Ising model on the triangular lattice, with J₁, W and h

The infinite triangular lattice consists of the integer points (x, y), with metric R² = x² + xy + y². Each site has a spin σ = ±1, and H = Σ J σᵢσⱼ + Σ W σᵢσⱼσₖ − Σ h σᵢ, counting each pair once, with couplings labelled by symmetry class. W acts on every image of the straight row (0,0), (1,0), (2,0) (3 per site).

class | R² | example | pairs per site
1 | 1 | (0,0) to (1,0) | 3

Bound the ground-state energy per site, E₀, for (J₁, W, h) = (5, −1, 10), (3, −1, 1), (8, −1, 12), (3, 1, 1) and (5, −1, 8).

With spatial averages M = ⟨σ⟩, C = ⟨σᵢσⱼ⟩ and T = ⟨σᵢσⱼσₖ⟩, the energy per site is E = 3J₁C₁ + 3WT − hM. An inequality that holds in every state of a small cluster can be averaged over all the cluster's symmetry images. That makes it a linear constraint on these moments in any configuration, periodic or not. Below, a, b, c, … are the values on a cluster's sites, in order, and brackets give the classes of their pairs. Each step adds a constraint that the last optimum violates, and minimizes E again. The steps were picked from a wider search, with the final certificate known.

For (5, −1, 10), E = −10M + 15C₁ − 3T. Term by term, E ≥ −28 at the moments (M, C₁, T) = (1, −1, 1).
On the pair a (0,0), b (1,0) [in class 1], L₁ = ⟨(1−a)(1−b)⟩ = 1 − 2M + C₁ ≥ 0. It was −2 at the last optimum; now linear programming gives E ≥ −18 at (0, −1, 1).
On the equilateral triangle a (0,0), b (1,0), c (0,1) [all pairs in class 1], ⟨(a+b+c)²⟩ = 3 + 6C₁ ≥ 1, as the sum is odd, so L₂ = 1 + 3C₁ ≥ 0. It was −2; now E ≥ −34/3 at (1/3, −1/3, 1).
On (0,0), (1,0), (2,0), add these lines, whose means follow the arrows:
  −(a + c) → −2M
  ab + bc → 2C₁
  −2abc → −2T
Over 2³ states the least sum is −2, so L₃ = 1 − M + C₁ − T ≥ 0. It was −2/3; now E ≥ −28/3 at (1/3, −1/3, 1/3).
On a (0,0), b (1,0), c (2,0), d (0,1), e (1,1), add:
  −(a + b + c + d + e) → −5M
  ab + ad + bc + bd + be + ce + de → 7C₁
  −abc → −T
Over 2⁵ states the least sum is −3, so L₄ = 3 − 5M + 7C₁ − T ≥ 0. It was −4/3; now E ≥ −7 at (0, −1/3, 2/3).
On a (0,0), b (1,0), c (2,0), d (0,1), e (1,1), f (0,2), add:
  −2(a + b + c + d + e + f) → −12M
  3(bd + be + de) + 2(ab + ad + bc + ce + df + ef) → 21C₁
  −2(abc + adf + cef) → −6T
Over 2⁶ states the least sum is −9, so L₅ = 3 − 4M + 7C₁ − 2T ≥ 0. It was −2/3; now E ≥ −13/2 at (1/2, 0, 1/2).
The certificate is E + 13/2 = (1/8)L₃ + (11/8)L₄ + (3/4)L₅, in which no term is negative. From above, a search of periodic cells suggests σ = −1 only at (0,0), with periods (2,0), (0,2) (4-site 2×2 cell). Per cell 6 of 12 pairs are antiparallel, which matches the optimum, so E₀ = −13/2.
Relative to the ordering energy (a uniformly random configuration’s energy minus this one’s), 13/2, the gap went 331%, 177%, 74%, 44%, 7.7%, 0, and dropping one constraint reopens it to 13% (L₄) or 7.7% (L₅). Dropping just L₃ costs nothing. For general couplings the multipliers are (7h − 18J₁ − 21W)/8 on L₃, (9W + 5h − 6J₁)/8 on L₄ and (6J₁ − 3W − 3h)/4 on L₅. Varying h alone, the proof holds for 69/7 ≤ h ≤ 11.

For (3, −1, 1), E = −M + 9C₁ − 3T. With L₁ to L₅, E ≥ −17/3 at (−1/3, −1/3, 1).
The certificate is E + 17/3 = (8/3)L₂ + L₃ + 2(1 − T). Take σ = +1 only where x − y ≡ 0 mod 3 (3-site √3×√3 cell). Per cell 6 of 9 pairs are antiparallel, which matches the optimum, so E₀ = −17/3.
Relative to the ordering energy, 17/3, dropping one constraint reopens the gap to 49% (L₂). Dropping just L₃ costs nothing. For general couplings the multipliers are (3J₁ − h)/3 on L₂, h on L₃ and −3W − h on (1 − T). Varying h alone, the proof holds for 0 ≤ h ≤ 3.

For (8, −1, 12), E = −12M + 24C₁ − 3T. With L₁ to L₅, E ≥ −29/3 at (1/9, −1/3, 1/9).
On a (0,0), b (1,0), c (2,0), d (0,1), e (1,1), f (2,1), g (0,2), k (1,2), add:
  −3(f + k) − 4(c + g) − 5(b + d + e) − 6a → −35M
  6(ab + ad) + 4(bc + bd + be + ce + de + dg + ef + eg + ek) + 3(cf + fk + gk) → 57C₁
  bf + ck + dk + fg − 2(bg + cd) → 0, in a further class 2, with R² = 3
  −(bek + ceg + def) − 3(abc + adg) → −9T
Over 2⁸ states the least sum is −23, so L₆ = 23 − 35M + 57C₁ − 9T ≥ 0. It was −8/9; now E ≥ −47/5 at (1/5, −1/3, −1/3).
The certificate is E + 47/5 = (8/5)L₂ + (3/10)L₄ + (3/10)L₆. Take σ = −1 only where x − y ≡ 0, 2 mod 5 (5-site cell). Per cell 10 of 15 pairs are antiparallel, which matches the optimum, so E₀ = −47/5.
Relative to the ordering energy, 47/5, the gap went 2.8%, 0, and dropping one constraint reopens it to 32% (L₂), 0.47% (L₄) or 2.8% (L₆). As T = −1/3 + (4/3)L₂ + (7/2)L₄ − (1/2)L₆, any configuration within ε of E₀ has −1/3 − (5/3)ε ≤ T ≤ −1/3 + (35/3)ε.

For (3, 1, 1), E = −M + 9C₁ + 3T. With L₁ to L₆, E ≥ −19/3 at (1/3, −1/3, −1).
The certificate is E + 19/3 = (1/2)L₁ + (17/6)L₂ + 3(1 + T). Take σ = −1 only where x − y ≡ 0 mod 3 (3-site √3×√3 cell). Per cell 6 of 9 pairs are antiparallel, which matches the optimum, so E₀ = −19/3.
Relative to the ordering energy, 19/3, dropping one constraint reopens the gap to 78% (L₂). Dropping just L₁ costs nothing. The simpler choice of σ = −1 everywhere has moments (−1, 1, −1), so the certificate's nonzero terms are L₁ = 4 and L₂ = 4, and it lies (1/2)·4 + (17/6)·4 = 40/3 above the lower bound.

For (5, −1, 8), E = −8M + 15C₁ − 3T. With L₁ to L₆, E ≥ −104/17 at (1/17, −1/3, 11/51).
On a cluster of 9 sites, optimized weights (not listed), checked on all 2⁹ states, give L₇ = 33 − 46M + 82C₁ − 17T ≥ 0. It was −12/17; now E ≥ −6 at (0, −1/3, 1/3).
The certificate is E + 6 = (1/4)L₂ + (1/12)L₅ + (1/6)L₇. Take σ = −1 only at (0,0), (2,0), (3,0), (0,1), (1,2), (0,3), with periods (2,2), (−2,4) (12-site 2√3×2√3 cell). Per cell 24 of 36 pairs are antiparallel, which matches the optimum, so E₀ = −6.
Relative to the ordering energy, 6, the gap went 2.0%, 0, and dropping one constraint reopens it to 7.8% (L₂), 0.38% (L₅) or 2.0% (L₇). As M = (5/8)L₂ + (17/24)L₅ − (1/12)L₇, any configuration within ε of E₀ has −(1/2)ε ≤ M ≤ (17/2)ε.

The searches whose results were kept took 0.8 s.